Boundary terms in a cluster bound for the ionic t–V model on the chain at n = 2/3

Spinless fermions move on an infinite one-dimensional lattice with sites A and B in each cell. Each cell's bonds, with the far end's cell offset in brackets, are A–B, B–A(1). Each site has two bonds.

  H = Σ_bonds [−t T_ij + V n_i n_j] + Σ_sites ε n_i,

with T_ij = c†_i c_j + h.c. and n_i = c†_i c_i. Here t = 1 and V = 1; ε = −2 on A; ε = 2 on B. There are n = 2/3 fermions per site, or 4/3 per cell, and e is the ground-state energy per site.

Take the cluster A0 B0 A1 B1 A2 B2 A3, with sites numbered 1 to 7 in that order. Sites are named by position, so B1 is site B of cell 1. Which equalities between the means of equivalent operators raise its lower bound on e most, starting from equal weights?

Bounds are rounded outwards (lower ones down, upper ones up). Gaps and percentages come from the printed numbers.

Averaging a ground state over the lattice's symmetries keeps its energy and gives equivalent terms equal means. So if a cluster operator h has the same total coefficient, for each type of term, as one cell of H − μ Σ n_i, then 2e − (4/3)μ = ⟨h⟩, which is at least the lowest level λ of h over all sectors of particle number. Each bound has its own best μ, and a cluster's means refer to a mixture of the lowest states of h with the right density. The cluster has the bonds 12 23 34 45 56 67. Equal weights give
  h = −(1/3)(T_12 + T_23 + T_34 + T_45 + T_56 + T_67) + (1/3)(n_1 n_2 + n_2 n_3 + n_3 n_4 + n_4 n_5 + n_5 n_6 + n_6 n_7) − 0.5(n_1 + n_3 + n_5 + n_7) + (2/3)(n_2 + n_4 + n_6) − μ[0.25(n_1 + n_3 + n_5 + n_7) + (1/3)(n_2 + n_4 + n_6)],
and e ≥ −0.5797 at μ ≈ 3.99. The largest sector has 35 states. Some of the means that should agree are (uncertified)
  n_1 0.961, n_3 0.870;
  n_2 0.333, n_4 0.587;
  T_12 0.324, T_23 0.537, T_34 0.366;
  n_1 n_2 0.294, n_2 n_3 0.215, n_3 n_4 0.471.

Upper bounds come from trial states. Uncorrelated sites, filled at random so as to minimize just the on-site terms, have energy −1/3. A Hartree–Fock state with about equal densities on equivalent sites gives e ≤ −0.5224. A matrix-product state of bond dimension 16 gives e ≤ −0.5238. A gap is the distance from a lower bound to −0.5238, relative to the energy −1/3 + 0.5238 ≈ 0.1905 gained over the uncorrelated sites.

If operators F and G are equivalent in the lattice, a multiple of F − G may be added to h, and the best one forces ⟨F⟩ = ⟨G⟩. Below, operators are averaged over the permutations generated by (1 7)(2 6)(3 5). For the five types of operator whose means disagree most, among simple ones on up to three orbitals, imposing just the most violated relation gives
  n_1 n_4 − n_2 n_5, with mean 0.266: e ≥ −0.5727;
  n_3 n_4 − n_2 n_3, with mean 0.256: e ≥ −0.5739;
  n_1 n_3 n_4 − n_2 n_3 n_5, with mean 0.255: e ≥ −0.5731;
  n_4 − n_2, with mean 0.254: e ≥ −0.5742;
  n_1 T_23 − n_3 T_12, with mean 0.219: e ≥ −0.5676.
Each step below makes such trials and keeps the best, reoptimizing all coefficients. An arrow is a translation, and ~ another symmetry.
step | F | G | their sites | ⟨F⟩, ⟨G⟩ before | both after | lower bound | its rise as a share of the starting gap
1 | n_1 T_23 | n_3 T_12 | A0 B0 A1 ~ A1 A0 B0 | 0.536, 0.317 | 0.427 | −0.5676 | 22%
2 | n_1 n_4 | n_2 n_5 | A0 B1 ~ B0 A2 | 0.535, 0.304 | 0.381 | −0.5638 | 6.8%
3 | T_14 | T_25 | A0 B1 ~ B0 A2 | 0.152, 0.005 | 0.068 | −0.5565 | 13%
4 | n_1 T_34 | n_3 T_56 | A0 A1 B1 → A1 A2 B2 | 0.416, 0.315 | 0.350 | −0.5523 | 7.5%
5 | n_1 | n_3 | A0 → A1 | 0.934, 0.912 | 0.925 | −0.5379 | 26%
6 | n_3 T_67 | n_1 T_45 | A1 B2 A3 → A0 B1 A2 | 0.338, 0.328 | 0.333 | −0.5370 | 1.6%
7 | n_3 T_46 | n_1 T_24 | A1 B1 B2 → A0 B0 B1 | −0.519, −0.527 | −0.528 | −0.5365 | 0.9%

At step 5 the largest mismatch, 0.043 between n_4 T_12 and n_2 T_45, would have gained 0.0007, against 0.0144 for the one kept. Steps 1, 2, 3, 4, 6 and 7 bring in operators that h did not contain. Rounded to three decimals, the final certificate, at μ = 4.07, adds to h
  −0.339(n_1 T_23 − n_3 T_12) + 0.02(n_1 n_4 − n_2 n_5) + 0.01(T_14 − T_25) − 0.011(n_1 T_34 − n_3 T_56) + 2.387(n_1 − n_3) + 0.291(n_3 T_67 − n_1 T_45) + 0.284(n_3 T_46 − n_1 T_24).
With 0, 1, 2, … fermions the lowest levels are about 0.00, −2.87, −5.60, −6.08, −6.500, −6.499, −6.43, −6.14. The proved minimum gives e ≥ [−6.4999 + 4.07 × 4/3]/2 ≥ −0.5367. A separate certificate, not shown, has less rounded coefficients, and its own minimum over all particle numbers gives −0.5365.

Optimizing the weights of H's terms imposes 6 relations and gives −0.5360. Whole families add to that:
family | more relations | lower bound | share of that gap closed
+ n_k T_ij | 14 | −0.5357 | 2.5%
+ T_ij | 2 | −0.5357 | 2.5%
+ n_k n_i n_j | 4 | −0.5358 | 1.6%
+ n_i n_j | 2 | −0.5359 | 0.8%
+ the families on up to two orbitals together | 4 | −0.5357 | 2.5%
+ the families on up to three orbitals together | 22 | −0.5357 | 2.5%
The single families' largest mismatches at the optimized weights are n_3 T_14 0.053 against n_3 T_25 0.017; T_14 0.043 against T_25 0.005; n_2 n_4 n_5 0.066 against n_1 n_2 n_4 0.064; n_2 n_5 0.381 against n_1 n_4 0.379.
The last row took <0.1 s from a warm start, and the seven chosen relations reach 98% of its gain over their starting point.

The gap 0.0119 of the best bound splits among the terms of H by the difference of their uncertified means:
term | coefficient per site | mean in the bound | in the best trial state | part of the gap
n_i on A | −1 | 0.9265 | 0.9304 | −0.0039
n_i on B | 1 | 0.4068 | 0.4030 | −0.0038
T_ij | −1 | 0.3582 | 0.3397 | 0.0185
n_i n_j | 1 | 0.3422 | 0.3432 | 0.0010
These approximate parts add up to 0.0118.

Result: −0.5357 ≤ e ≤ −0.5238, a gap of 6.2%. The lower bound comes from adding the family n_k T_ij, by a separate certificate that is not shown.